A spin glass with unequal bonds on the square lattice, repeating every 30 sites

The infinite square lattice consists of the integer points (x, y), with metric R² = x² + y². Spins σ = ±1 have H = −Σ J σσ′, with bonds on the pairs at R² = 1. The couplings have periods (6,0) and (0,5). Counting x from 0 along each row, the rows y = 0 to 4 of a cell are abcdef, ghijkl, mnopqr, stuvwx, yzABCD. Two letters name a bond, which may cross into the next cell. Unless listed, J = 1.

Sample 1: J = −1 on ag, ay, bh, cd, dj, eC, mn, rx, uv; J = −2 on yz; J = 2 on gh, io, jk, lr, ms, nt, qr, qw, sy, tz, vw, wx, xD, yD, AB, BC; J = −3 on mr; J = 3 on ab, bz, ci, ef, fD, gm, jp, kq, pv, tu, CD.
Sample 2: J = −1 on ab, af, ag, ci, ek, fD, jk, jp, kl, op, st; J = 2 on bc, hi, nt, qw, vw, vB, xD; J = −3 on de, dj, mr, ms, pv, uA; J = 3 on gl, hn, mn.
Sample 3: J = −1 on ay, ek, eC, kl, lr, mr, sx, AB; J = −2 on cd; J = 2 on ab, ag, ef, fD, gh, jk, mn, rx, st, sy, xD, BC, CD; J = −3 on pq; J = 3 on bh, hi, pv, qw, uv, yD, zA.
Sample 4: J = −1 on bh, de, dB, io, ms, no, op, qr, sx, sy, uv, vw; J = −2 on zA; J = 2 on bc, bz, cd, eC, fl, jk, qw, wC; J = −3 on ef, kq, pv; J = 3 on af, ci, fD, gh, gm, hi, kl, mn, rx, vB, yD, CD.

Bound each sample's ground-state energy per cell, E₀, over all configurations of the infinite lattice.

Per cell, E = −S + 2W, where S is the sum of the strengths |J|, and W is that sum over the broken (positive) terms. A loop with a negative product of J is frustrated: it must break a bond. If such loops are weighted so that those through each term add to at most its strength, their total weight is at most W. Those tried here repeat no letter, and loops must close in the infinite lattice.

Sample 1 has S = 101. Its shortest candidates have 4 terms (afDy, aflg, bcih, cdBA, deCB, dekj, efDC, ghnm, glrm, mnts, opvu, qrxw, stzy, uvBA), and the best weights give W ≥ 10. Breaking af, bc, cd, dj, eC, gl, hn, rx, st, uv in every cell would pay for these, but gives bhicAz no break. Allowing up to 6, 8 terms (48, 162 candidates) gives 11, 12.
The certificate puts weight 1 on bcih, cdBA, dekj, efDC, ghnm, glrm, opvu, qrxw, stzy, abzyDf, mrqwxs, agmrlfDy. So E₀ ≥ −101 + 2·12 = −77.
Setting σ = +1 only on d, g, h, m, s, y breaks de, dB, eC, gl, hi, hn, rx, st, sx, uv, yD, so W = 12 and E₀ = −77. The shortest loops proved 83% of W.

Sample 2 has S = 85. Its shortest candidates have 4 terms (abzy, bcih, deCB, efDC, glrm, klrq, pqwv, stzy, tuAz, uvBA), and the best weights give W ≥ 7. Breaking bh, eC, lr, pq, tu, uv, yz in every cell would pay for these, but gives abcihg no break. Allowing up to 6 terms (40 candidates) gives 9.
The certificate puts weight 1 on abzy, bcih, efDC, glrm, pqwv, tuAz, cdBvuA, jkqwvp, opvBAu. So E₀ ≥ −85 + 2·9 = −67.
Setting σ = −1 only on e, f, g, h, i, j, l, m, n, o, p, t, u breaks ab, bh, eC, jp, lr, op, pq, tz, uv, so W = 9 and E₀ = −67. The shortest loops proved 78% of W.

Sample 3 has S = 90. Its shortest candidates have 4 terms (abzy, afDy, cdji, deCB, dekj, efDC, jkqp, pqwv, sxDy, uvBA), and the best weights give W ≥ 7. Breaking ay, dj, eC, jp, sx, uA, vw in every cell would pay for these, but gives ijkqpo no break. Allowing up to 6, 8 terms (34, 128 candidates) gives 17/2, 9.
The certificate puts weight 1 on afDy, efDC, pqwv, sxDy, uvBA, bcdjih, jklrqp, mrxDys, cdekqpoi. So E₀ ≥ −90 + 2·9 = −72.
Setting σ = +1 only on d, e, f, l, q, r, w, x, B, C, D, and reversing all spins with each step of (6,0), breaks ay, dj, eC, kq, lr, mr, sx, vw, vB, so W = 9 and E₀ = −72. The shortest loops proved 78% of W.

Sample 4 has S = 99. Its shortest candidates have 4 terms (abhg, bcAz, bcih, cdBA, dekj, efDC, eflk, jkqp, mnts, nout, opvu, qrxw, stzy, tuAz, uvBA, vwCB), and the best weights give W ≥ 11. Breaking bh, cA, ek, eC, jp, ou, qr, st, uA, vw in every cell would pay for these, but gives defDCB no break. Allowing up to 6 terms (48 candidates) gives 12.
The certificate puts weight 2 on efDC; 1 on abhg, bcAz, dekj, jkqp, nout, stzy, uvBA, vwCB, klrxwq, qrxDCw. So E₀ ≥ −99 + 2·12 = −75.
Setting σ = +1 only on e, o, q, s, v, A, B breaks bh, cA, ek, eC, ou, pq, qw, st, uA, BC, so W = 12 and E₀ = −75. The shortest loops proved 92% of W.

All this took 0.4 s, with the cell's loops already listed.